The spectral gap from a supersymmetric partner

(a) On the line let W = −(1/4) tanh³x − (1/4) tanh²x + 4 tanh x and H₋ = −d²/dx² + W² − W′. Its gap Δ is the slowest relaxation rate of the diffusion dX = −2W(X)dt + √2·dB. Bound Δ.
(b) As in (a), with W = −(1/4) tanh³x − (1/2) tanh²x + 4 tanh x.
(c) As in (a), with W = −(1/4) tanh³x − (3/4) tanh²x + 4 tanh x.

Bounds are rounded outwards (lower ones down, upper ones up). Percentages come from the rounded numbers as printed.

(a) With Q = d/dx + W, H₋ = Q†Q annihilates the normalizable exp(−∫W). QQ† has the same spectrum without that zero, so Δ is the lowest level of H = QQ† = −d²/dx² + V, with V = W² + W′. Put t = tanh x ∈ (−1, 1), so that t′ = 1 − t² and V = t⁶/16 + t⁵/8 − 19t⁴/16 − 3t³/2 + 45t²/4 − t/2 + 4, which tends to 16 on the left and 49/4 on the right.

The Bakry–Émery bound Δ ≥ inf 2W′ says nothing, as 2W′ = 3t⁴/2 + t³ − 19t²/2 − t + 8 gets down to 0.

For real w(x), integrating ‖ψ′ + wψ‖² by parts gives H = A†A + U, with A = d/dx + w and U = V + w′ − w². As A†A ≥ 0, Δ ≥ inf U, and a number lies under U if the difference can be written with no negative term.

With w = at, U = t⁶/16 + t⁵/8 − 19t⁴/16 − 3t³/2 + (−a² − a + 45/4)t² − t/2 + a + 4, and inf U is largest near a = 2.42. For w = 19t/8,
  w′ = 19/8 − 19t²/8 and w² = 361t²/64
  U = t⁶/16 + t⁵/8 − 19t⁴/16 − 3t³/2 + 207t²/64 − t/2 + 51/8
  U − 19/3 = (1/16)t⁴(t + 1)² + (t − 1/12)²(1 − t)(5t/4 + 71/24) + (17t/3456 + 73/3456) ≥ 0
so Δ ≥ 19/3 > 6.333.

No orthogonality is needed for an upper bound on the partner. Take ψ = φ = e^(x/4) (sech x)^(11/4), so that ψ′/φ = 1/4 − 11t/4. Averaging over the normalized φ², (n + 11/2)⟨tⁿ⁺¹⟩ = n⟨tⁿ⁻¹⟩ + (1/2)⟨tⁿ⟩, so ⟨t⟩ = 1/11, ⟨t²⟩ = 23/143, ⟨t³⟩ = 5/143, ⟨t⁴⟩ = 1/17, ⟨t⁵⟩ = 823/46189 and ⟨t⁶⟩ = 1333/46189. Then
  kinetic = ⟨121t²/16 − 11t/8 + 1/16⟩ = 253/208 − 1/8 + 1/16 = 15/13
  potential = ⟨t⁶/16 + t⁵/8 − 19t⁴/16 − 3t³/2 + 45t²/4 − t/2 + 4⟩ = 1333/739024 + 823/369512 − 19/272 − 15/286 + 1035/572 − 1/22 + 4 = 260770/46189
and Δ ≤ 15/13 + 260770/46189 < 6.800.

So 6.333 ≤ Δ ≤ 6.800, a gap of 6.9% of Δ itself. Numerically (uncertified) Δ ≈ 6.7943. On the same scale the lower bound misses it by 6.8%, and the upper by 0.084%.

(b) Put t = tanh x ∈ (−1, 1), so that t′ = 1 − t² and V = t⁶/16 + t⁵/4 − t⁴ − 3t³ + 45t²/4 − t + 4, which tends to 289/16 on the left and 169/16 on the right.

The Bakry–Émery bound Δ ≥ inf 2W′ says nothing, as 2W′ = 3t⁴/2 + 2t³ − 19t²/2 − 2t + 8 gets down to 0.

With w = at, U = t⁶/16 + t⁵/4 − t⁴ − 3t³ + (−a² − a + 45/4)t² − t + a + 4, and inf U is largest near a = 2.12. For w = 17t/8,
  w′ = 17/8 − 17t²/8 and w² = 289t²/64
  U = t⁶/16 + t⁵/4 − t⁴ − 3t³ + 295t²/64 − t + 49/8
  U − 387/64 = (1 − t)[(3481/1280)(t − 10/59)² + t²(t + 1)[(1 − t)(t/16 + 5/16) + 5/8] + 39t²/1280] ≥ 0
so Δ ≥ 387/64 > 6.04.

Take ψ = φ = e^(x/2) (sech x)^(11/4), so that ψ′/φ = 1/2 − 11t/4. Averaging over the normalized φ², (n + 11/2)⟨tⁿ⁺¹⟩ = n⟨tⁿ⁻¹⟩ + ⟨tⁿ⟩, so ⟨t⟩ = 2/11, ⟨t²⟩ = 2/11, ⟨t³⟩ = 4/55, ⟨t⁴⟩ = 4/55, ⟨t⁵⟩ = 8/209 and ⟨t⁶⟩ = 8/209. Then
  kinetic = ⟨121t²/16 − 11t/4 + 1/4⟩ = 11/8 − 1/2 + 1/4 = 9/8
  potential = ⟨t⁶/16 + t⁵/4 − t⁴ − 3t³ + 45t²/4 − t + 4⟩ = 1/418 + 2/209 − 4/55 − 12/55 + 45/22 − 2/11 + 4 = 5836/1045
and Δ ≤ 9/8 + 5836/1045 = 56093/8360 < 6.71.

So 6.04 ≤ Δ ≤ 6.71, a gap of 10% of Δ itself. Numerically (uncertified) Δ ≈ 6.691. On the same scale the lower bound misses it by 9.7%, and the upper by 0.28%.

(c) Put t = tanh x ∈ (−1, 1), so that t′ = 1 − t² and V = t⁶/16 + 3t⁵/8 − 11t⁴/16 − 9t³/2 + 45t²/4 − 3t/2 + 4, which tends to 81/4 on the left and 9 on the right.

The Bakry–Émery bound Δ ≥ inf 2W′ says nothing, as 2W′ = 3t⁴/2 + 3t³ − 19t²/2 − 3t + 8 gets down to 0.

With w = at, U = t⁶/16 + 3t⁵/8 − 11t⁴/16 − 9t³/2 + (−a² − a + 45/4)t² − 3t/2 + a + 4, and inf U is largest near a = 1.81. For w = 11t/6,
  w′ = 11/6 − 11t²/6 and w² = 121t²/36
  U = t⁶/16 + 3t⁵/8 − 11t⁴/16 − 9t³/2 + 109t²/18 − 3t/2 + 35/6
  U − 45/8 = (1 − t)[(2209/1008)(t − 14/47)² + t²(t + 1)[(1 − t)(t/16 + 7/16) + 3/16] + 1949t²/1008] + 1/72 ≥ 0
so Δ ≥ 45/8 = 5.625.

With w = bt + a, U = t⁶/16 + 3t⁵/8 − 11t⁴/16 − 9t³/2 + (−b² − b + 45/4)t² − (2ab + 3/2)t − a² + b + 4, and inf U is largest near a = −0.416 and b = 2.15. For w = 9t/4 − 1/2,
  w′ = 9/4 − 9t²/4 and w² = 81t²/16 − 9t/4 + 1/4
  U = t⁶/16 + 3t⁵/8 − 11t⁴/16 − 9t³/2 + 63t²/16 + 3t/4 + 6
  U − 95/16 = (1 − t)[(169/64)(t + 2/13)² + t²(t + 1)[(1 − t)(t/16 + 7/16) + 3/16] + 95t²/64] ≥ 0
so Δ ≥ 95/16 > 5.937.

Take ψ = φ = e^(x/2) (sech x)^(5/2), so that ψ′/φ = 1/2 − 5t/2. Averaging over the normalized φ², (n + 5)⟨tⁿ⁺¹⟩ = n⟨tⁿ⁻¹⟩ + ⟨tⁿ⟩, so ⟨t⟩ = 1/5, ⟨t²⟩ = 1/5, ⟨t³⟩ = 3/35, ⟨t⁴⟩ = 3/35, ⟨t⁵⟩ = 1/21 and ⟨t⁶⟩ = 1/21. Then
  kinetic = ⟨25t²/4 − 5t/2 + 1/4⟩ = 5/4 − 1/2 + 1/4 = 1
  potential = ⟨t⁶/16 + 3t⁵/8 − 11t⁴/16 − 9t³/2 + 45t²/4 − 3t/2 + 4⟩ = 1/336 + 1/56 − 33/560 − 27/70 + 9/4 − 3/10 + 4 = 2321/420
and Δ ≤ 1 + 2321/420 = 2741/420 < 6.527.

So 5.937 ≤ Δ ≤ 6.527, a gap of 9.1% of Δ itself. Numerically (uncertified) Δ ≈ 6.5087. On the same scale the lower bounds 5.625 and 5.937 miss it by 14% and 8.8%, and the upper by 0.28%.